Two-electron density-matrix bounds for the cyclopentadienyl radical (C₅H₅) with C3–H3 and C4–H4 at 1.8 Å, (9e, 9o)

The model geometry is planar C2v, with these bond lengths in Å: C1–C2, C1–C5 1.42; C2–C3, C4–C5 1.37; C3–C4 1.46; C1–H1 1.08; C2–H2, C5–H5 1.07; C3–H3, C4–H4 1.07. Angles: C5–C1–C2 109°, H2–C2–C1 125°, H3–C3–C2 127°. From there C3–H3 and C4–H4 are set to 1.8 Å, the pieces moving rigidly. H is the Coulomb Hamiltonian of 9 electrons in the 9 natural orbitals of a ²B₁ CASSCF/6-31G solution, with 13 inner orbitals (8 a₁, 5 b₂) kept full. This finite model is defined by its integrals in double precision, and its lower bounds say nothing about the continuum.

Orbitals (C2v labels; main atomic weights):
1 (b₁): π(C–C); C2/C5 2p 42%, C3/C4 2p 39%
2 (a₂): π(C2–C3, C4–C5); C2/C5 2p 65%, C3/C4 2p 34%
3 (a₁): σ(C3–H3, C4–H4); H3/H4 1s 46%, C3/C4 2p 43%
4 (b₂): σ(C3–H3, C4–H4); H3/H4 1s 51%, C3/C4 2p 34%
5 (b₁): π(C3–C4); C1 2p 51%, C3/C4 2p 46%
6 (a₁): σ*(C3–H3, C4–H4); H3/H4 1s 54%, C3/C4 2p 34%
7 (b₂): σ*(C3–H3, C4–H4); H3/H4 1s 48%, C3/C4 2p 33%
8 (a₂): π*(C–C); C3/C4 2p 66%, C2/C5 2p 34%
9 (b₁): π*(C–C); C2/C5 2p 55%, C1 2p 29%

The determinant Φ with occupations |222210000⟩ and unpaired spins up lies at −191.8365 hartree. E is H's lowest doublet eigenvalue, in millihartree (mEh) from there, and −E will be called the correlation energy. How closely does each positivity condition bound E, and what does it forbid?

Energy bounds are rounded outwards (lower ones down, upper ones up). The gaps and percentages that follow come from the printed numbers, and are rounded down where marked ≥.

⟨H⟩ is linear in the one- and two-electron density matrices (the moments), so its minimum under conditions that every state obeys is a lower bound, here certified in interval arithmetic. The minimizing moments are called the optimum. With annihilators a, occupations n = a†a and their total N, ⟨B†B⟩ ≥ 0 for any linear combination B of monomials aa (D), a†a† (Q) or a†a (G). For aaa (T1) or a†aa (T2), the three-electron terms cancel in ⟨B†B + BB†⟩ ≥ 0. With S_z = S = 1/2, the sum rules are ⟨X(N↑ − 5)⟩ = ⟨X(N↓ − 4)⟩ = ⟨XS₊⟩ = 0 for X = 1 or a†a. They fix 10 ↑↑, 20 ↑↓ and 6 ↓↓ electron pairs, and 6, 20 and 10 hole pairs. The 1,263 distinct moments fill blocks of these sizes.
operators | A₁ | A₂ | B₁ | B₂
D, Q, ΔS_z = 0 | 21 | 20 | 20 | 20
D, Q, ΔS_z = ±1 | 6 | 10 | 10 | 10
G, ΔS_z = 0 | 42 | 40 | 40 | 40
G, ΔS_z = ±1 | 21 | 20 | 20 | 20
T1, ΔS_z = ±1/2 | 82 | 82 | 78 | 82
T1, ΔS_z = ±3/2 | 22 | 22 | 18 | 22
T2, ΔS_z = ±1/2 | 264 | 264 | 261 | 264
T2, ΔS_z = ±3/2 | 82 | 82 | 78 | 82

H couples Φ by V = 173 mEh to a function with occupations |221111100⟩ that lies Δ = 1036 above it, so those two alone reach about Δ/2 − √(V² + Δ²/4) = −28. Full CI (2,220 ²B₁ functions) gives a state Ψ with the leading weights |222210000⟩ 0.753, |221111100⟩ 0.053, |122210001⟩ 0.017, |212210010⟩ 0.017, |222012000⟩ 0.015, |222010200⟩ 0.015 and occupations 1.926, 1.875, 1.861, 1.848, 1.017, 0.150, 0.140, 0.097, 0.084. Another doublet lies only about 32 mEh higher, so an optimum may resemble a mixture of states more than Ψ. Ψ proves E ≤ −172.900 and is numerically exact, so a lower bound's gap to that is its own slack. Among cheaper upper bounds, CISD (119 functions) gives −146, CISDT (539 functions) gives −154.6 and CISDTQ (1,299 functions) gives −170.7, with excitations counted by orbital occupations.

In the ladder, Pauli caps each spin orbital at one electron. An eigenvalue is the least value of a condition's mean square over B with coefficients of norm 1, and the last column has those below −10⁻⁵ of the next two conditions, at each optimum.
conditions | E ≥ | gap | gap over −E | seconds | eigenvalues
D | −3032 | 2859.1 | 1654% | 0.7 | Q −1.9, G −10
D+Pauli | −2788 | 2615.1 | 1512% | 0.8 | Q −1.0, G −6.4
DQ | −1384 | 1211.1 | 700% | 1.1 | G −2.9, T1 −0.49
DG | −200.5 | 27.6 | 16% | 1.3 | Q −0.043, T1 −0.053
DQG | −193.7 | 20.8 | 12% | 1.2 | T1 −0.034, T2 −0.039
DQG+T1 | −181.09 | 8.19 | 4.7% | 2.8 | T2 −0.011
DQG+T2 | −173.886 | 0.986 | 0.57% | 23 | T1 −0.00021
DQG+T1+T2 | −173.872 | 0.972 | 0.56% | 28 | –

D alone lets orbital 4 [σ(C3–H3, C4–H4)] hold 2.77 electrons, and Pauli closes 8.5% of the D gap.

The D+Pauli optimum violates Q, for example on orbitals 1 [π(C–C)] and 2 [π(C2–C3, C4–C5)]. For B = a†₁↑a†₂↑, B†B = (1−n₁↑)(1−n₂↑) = 1 − n₁↑ − n₂↑ + n₁↑n₂↑ has the mean 0.001 in Ψ, but −0.967 in that optimum. In all, Q closes 54% of the D+Pauli gap. Imposing this inequality alone gives E ≥ −2764, or 1.7% of the gain from Q. All of Q on these 2 orbitals gives E ≥ −2495, or 21% of that gain.

The DQ optimum violates G, for example on orbitals 1 [π(C–C)] and 4 [σ(C3–H3, C4–H4)]. For B = a†₄↓a₁↓, B†B = n₁↓(1−n₄↓) = n₁↓ − n₁↓n₄↓ has the mean 0.074 in Ψ, but −0.884 in that optimum. In all, G closes 98% of the DQ gap. Imposing this inequality alone gains next to nothing. All of G on these 2 orbitals gains next to nothing.

The DG optimum violates Q, for example on orbitals 3, 4 [σ(C3–H3, C4–H4)] and 6, 7 [σ*(C3–H3, C4–H4)]. Take B₁ = a†₄↑a†₆↑ and B₂ = a†₃↑a†₇↑.
rounded mean of | Ψ | DG
B₁†B₁ = (1−n₄↑)(1−n₆↑) = 1 − n₄↑ − n₆↑ + n₄↑n₆↑ | 0.036 | 0.029
B₂†B₂ = (1−n₃↑)(1−n₇↑) = 1 − n₃↑ − n₇↑ + n₃↑n₇↑ | 0.035 | 0.025
B₁†B₂ = a₆↑a₄↑a†₃↑a†₇↑ = a†₃↑a†₇↑a₆↑a₄↑ | 0.034 | 0.038
In the last column the cross term's size exceeds the Cauchy–Schwarz limit √(0.029×0.025) = 0.027. For B = B₁ − B₂, ⟨B†B⟩ = 0.029 + 0.025 − 2×0.038 = −0.022, against 0.003 in Ψ. In all, Q closes 25% of the DG gap. Imposing this 2×2 block alone gains next to nothing. All of Q on these 4 orbitals gives E ≥ −199.2, or 19% of the gain from Q.

The DQG optimum violates T1, for example on orbitals 5 [π(C3–C4)] and 7 [σ*(C3–H3, C4–H4)]. For B = a₇↓a₅↓a₅↑ (braces are anticommutators), {B†, B} = n₅↑n₅↓n₇↓ + (1−n₅↑)(1−n₅↓)(1−n₇↓) = 1 − n₅↑ − n₅↓ − n₇↓ + n₅↑n₅↓ + n₅↑n₇↓ + n₅↓n₇↓ has the mean 0.009 in Ψ, but −0.007 in that optimum. In all, T1 closes 61% of the DQG gap. Imposing this inequality alone gains next to nothing. All of T1 on these 2 orbitals gains next to nothing.

The DQG optimum violates T2, for example on orbitals 2 [π(C2–C3, C4–C5)], 3, 4 [σ(C3–H3, C4–H4)], 5 [π(C3–C4)] and 6, 7 [σ*(C3–H3, C4–H4)]. Take B₁ = a†₅↓a₆↑a₃↑, B₂ = a†₂↓a₇↑a₃↑ and B₃ = a†₂↓a₆↑a₄↑.
rounded mean of | Ψ | DQG
{B₁†, B₁} = n₃↑(1−n₅↓)n₆↑ + (1−n₃↑)n₅↓(1−n₆↑) = n₅↓ − n₃↑n₅↓ + n₃↑n₆↑ − n₅↓n₆↑ | 0.034 | 0.063
{B₂†, B₂} = (1−n₂↓)n₃↑n₇↑ + n₂↓(1−n₃↑)(1−n₇↑) | 0.035 | 0.048
{B₃†, B₃} = (1−n₂↓)n₄↑n₆↑ + n₂↓(1−n₄↑)(1−n₆↑) | 0.036 | 0.022
{B₁†, B₂} = −[n₃↑ + (1−n₃↑)]a†₂↓a†₆↑a₇↑a₅↓ = −a†₂↓a†₆↑a₇↑a₅↓ | −0.001 | −0.027
{B₁†, B₃} = [n₆↑ + (1−n₆↑)]a†₂↓a†₃↑a₅↓a₄↑ = a†₂↓a†₃↑a₅↓a₄↑ | −0.001 | 0.025
{B₂†, B₃} = [(1−n₂↓) + n₂↓]a†₃↑a†₇↑a₆↑a₄↑ = a†₃↑a†₇↑a₆↑a₄↑ | 0.034 | 0.034
For B = B₁ + B₂ − B₃, the last column gives ⟨B†B + BB†⟩ = 0.063 + 0.048 + 0.022 − 2×0.027 − 2×0.025 − 2×0.034 = −0.039, against 0.037 in Ψ. In all, T2 closes 95% of the DQG gap. Imposing this 3×3 block alone gains next to nothing. All of T2 on these 6 orbitals gives E ≥ −192.66, or 5.2% of the gain from T2.

T2 closes 88% of the DQG+T1 gap. Its eigenvalue −0.011 at that optimum belongs to B = 0.24 a†₇↓a₆↓a₄↓ − 0.24 n₆↓a₃↓ + 0.24 n₄↑a₃↓ + 0.23 n₃↑a₃↓ + 0.22 a†₆↓a₇↓a₄↓ + …

The optima's moments, here and above, are uncertified. In this selection, n with no arrow counts both spins, and S is an orbital's spin.
rounded mean of | Ψ | DQG+T1+T2 | DQG+T1 | DQG | DQ
n₁ | 1.926 | 1.925 | 1.925 | 1.919 | 1.201
n₂ | 1.875 | 1.871 | 1.825 | 1.746 | 1.001
n₃ | 1.861 | 1.860 | 1.855 | 1.857 | 1.000
n₄ | 1.848 | 1.846 | 1.835 | 1.831 | 1.000
n₅ | 1.017 | 1.019 | 1.052 | 1.107 | 1.060
n₆ | 0.150 | 0.152 | 0.171 | 0.184 | 1.000
n₇ | 0.140 | 0.142 | 0.147 | 0.147 | 1.000
n₈ | 0.097 | 0.099 | 0.100 | 0.107 | 0.998
n₉ | 0.084 | 0.086 | 0.090 | 0.102 | 0.739
a†₇↑a†₇↓a₄↓a₄↑ | −0.129 | −0.130 | −0.137 | −0.139 | 0.000
a†₆↑a†₆↓a₃↓a₃↑ | −0.129 | −0.130 | −0.132 | −0.137 | 0.000
a†₆↑a†₆↓a₄↓a₄↑ | −0.127 | −0.128 | −0.124 | −0.136 | 0.000
S₃·S₄ | −0.045 | −0.045 | −0.046 | −0.042 | 0.004
S₆·S₇ | −0.045 | −0.045 | −0.045 | −0.042 | 0.004

So −173.872 ≤ E ≤ −172.900. CISD provably holds at least 146/193.7 ≥ 75.3% of the correlation energy by DQG, and 146/173.872 ≥ 83.9% by DQG+T1+T2.